Quantum bond vibrations in a C₃₀H₁₈ skeleton with seven six-membered rings

In a Su–Schrieffer–Heeger model without Coulomb terms, 30 π electrons in all, each of spin ½, move on 30 carbon atoms, bonded along 1–2–3–4–5–6–7–8–9–10–1, 3–8, 6–14–15–16–17–18–13–14, 7–11–12–13, 11–26–27–28–29–30–25–26, 12–23–24–25, 16–22–21–20–19–17. The one-electron matrix h has −t on each of the 36 bonds, and each t is the coordinate of its own untruncated oscillator, with the potential (t − 1)²/κ and the quantum ω. In units of an unstrained bond's hopping, κ = 0.8 and ω = 0.2. Enclose the ground energy E, counted from the free oscillators' zero-point energy.

Bounds are rounded outwards (lower ones down, upper ones up), and both terms of a bond's energy are rounded so as to lower it. The tables' gaps come from the printed numbers.

At t = 1, det(x + h) = (x¹⁵ + 4x¹⁴ − 10x¹³ − 53x¹² + 26x¹¹ + 268x¹⁰ + 24x⁹ − 674x⁸ − 206x⁷ + 910x⁶ + 331x⁵ − 654x⁴ − 212x³ + 229x² + 46x − 31)(x¹⁵ − 4x¹⁴ − 10x¹³ + 53x¹² + 26x¹¹ − 268x¹⁰ + 24x⁹ + 674x⁸ − 206x⁷ − 910x⁶ + 331x⁵ + 654x⁴ − 212x³ − 229x² + 46x + 31). The occupied Hückel levels are −2.618, −2.304, −2.260, −1.963, −1.700, −1.561, −1.441, −1.343, −1.183, −1.176, −1.058, −0.802, −0.733, −0.656, −0.398, which before rounding give −42.390. A Lewis structure that doubles 1–10, 2–3, 4–5, 6–7, 8–9, 11–12, 13–18, 14–15, 16–22, 17–19, 20–21, 23–24, 25–30, 26–27, 28–29, at t = 1.8, gives E ≤ −15·2.8 = −42.

At any geometry the electrons' energy is at least −tr|X|, with X = h − μ, and tr|X| ≤ tr(A + XA⁻¹X)/2 for every matrix A > 0. That is quadratic in the t's, so H lies above a set of softened harmonic oscillators. For μ = 0 and a diagonal A, each atom adds −A/2. A bond gains −ct², with c the mean of 1/A on its two atoms, and its ground energy is −c/(1 − κc) + (ω/2)(√(1 − κc) − 1).
A = 2.4, as in McClelland's bound, gives E ≥ −30·1.2 − 36(0.625 + 0.0184) = −59.1624. Better, take A = 2.2 on the 18 atoms with two bonds and 2.6 on the twelve atoms with three bonds:
eleven bonds of type 2–2: c = 5/11, 1 − κc = 7/11, energy −0.7143 − 0.0203
14 bonds of type 2–3: c = 60/143, 1 − κc = 95/143, energy −0.6316 − 0.0185
eleven bonds of type 3–3: c = 5/13, 1 − κc = 9/13, energy −0.5556 − 0.0168
So E ≥ −(18·2.2 + 12·2.6)/2 − 11·0.7346 − 14·0.6501 − 11·0.5724 = −58.8784.

From above, relaxing the bonds to t = 1 + κp, with p the bond order, moves the levels to −3.76, −3.37, −3.33, −2.88, −2.53, −2.33, −2.16, −2.01, −1.77, −1.68, −1.54, −1.26, −1.10, −1.07, −0.68, at an elastic cost of 10.293. From the unrounded levels, that determinant gives E ≤ −52.635, and mixing in states with one phonon and one electron–hole pair gives E ≤ −52.865 (50 ms). The unrounded levels' HOMO–LUMO gap goes from 0.795 to 1.367. The tables give upper minus lower bound relative to the upper bound's gain over Hückel, here 10.475. The choice A = |X|, with μ at the Fermi level, makes the inequality exact at one geometry. At the relaxed one its diagonal is 2.03, 1.97, 2.31, 1.96, 1.99, 2.24, 2.21, 2.28, 1.98, 2.03, 2.21, 2.24, 2.27, 2.27, 1.89, 2.31, 2.31, 1.89, 1.96, 2.02, 2.02, 1.96, 1.99, 1.96, 2.31, 2.28, 1.98, 2.03, 2.03, 1.97. The first two rows are worked above, and each later bound is a separate certificate with a full matrix A.
A | E ≥ | gap
a number | −59.1624 | 60%
by number of bonds | −58.8784 | 57%
|X| with every t ≈ 1.47 | −53.878 | 9.7%
|X| at the relaxed geometry | −53.626 | 7.3%
optimized (30 ms) | −53.604 | 7.1%

At the relaxed geometry the comparison potential touches the true one and is convex, so for classical nuclei that geometry is the global minimum (to 10⁻⁶ in energy). The optimized A leaves frequencies of 0.64 to 0.83 times ω. Against the determinant it loses 0.969, 2.1% of that in the potential's minimum and 97.9% in zero-point energy, while the phonon admixture gains 0.230. Uncertified:
bonds | Hückel p | relaxed t | mean t in the lower bound
1–2, 29–30 | 0.72 | 1.59 | 1.58
1–10, 28–29 | 0.61 | 1.47 | 1.46
2–3, 25–30 | 0.56 | 1.44 | 1.44
3–4, 24–25 | 0.53 | 1.40 | 1.40
3–8, 25–26 | 0.53 | 1.45 | 1.43
4–5, 23–24 | 0.74 | 1.62 | 1.60
5–6, 12–23 | 0.55 | 1.42 | 1.42
6–7, 11–12 | 0.59 | 1.51 | 1.48
6–14, 12–13 | 0.44 | 1.32 | 1.33
7–8, 11–26 | 0.49 | 1.38 | 1.38
7–11 | 0.47 | 1.34 | 1.35
8–9, 26–27 | 0.58 | 1.45 | 1.44
9–10, 27–28 | 0.71 | 1.59 | 1.57
13–14 | 0.51 | 1.40 | 1.39
13–18, 14–15 | 0.65 | 1.54 | 1.52
15–16, 17–18 | 0.58 | 1.46 | 1.46
16–17 | 0.50 | 1.42 | 1.40
16–22, 17–19 | 0.55 | 1.41 | 1.41
19–20, 21–22 | 0.73 | 1.61 | 1.59
20–21 | 0.59 | 1.44 | 1.44

one change | range of relaxed t | E ≥, relaxed A | E ≥, optimized A | E ≤ | gap
ω = 0.03 | as above | −52.785 | −52.784 | −52.674 | 1.1%
ω = 0.3 | as above | −54.121 | −54.073 | −52.963 | 10%
ω = 0.5 | as above | −55.110 | −54.987 | −53.134 | 17%
ω = 1 | as above | −57.584 | −57.156 | −53.474 | 33%
κ = 0.1 | 1.04 to 1.07 | −43.821 | −43.820 | −43.707 | 8.6%
κ = 0.2 | 1.09 to 1.15 | −45.242 | −45.239 | −45.020 | 8.3%
κ = 0.3 | 1.13 to 1.23 | −46.654 | −46.649 | −46.331 | 8.1%
κ = 1.2 | 1.46 to 1.95 | −59.137 | −59.102 | −58.090 | 6.4%
κ = 1.5 | 1.55 to 2.21 | −63.251 | −63.206 | −62.015 | 6.1%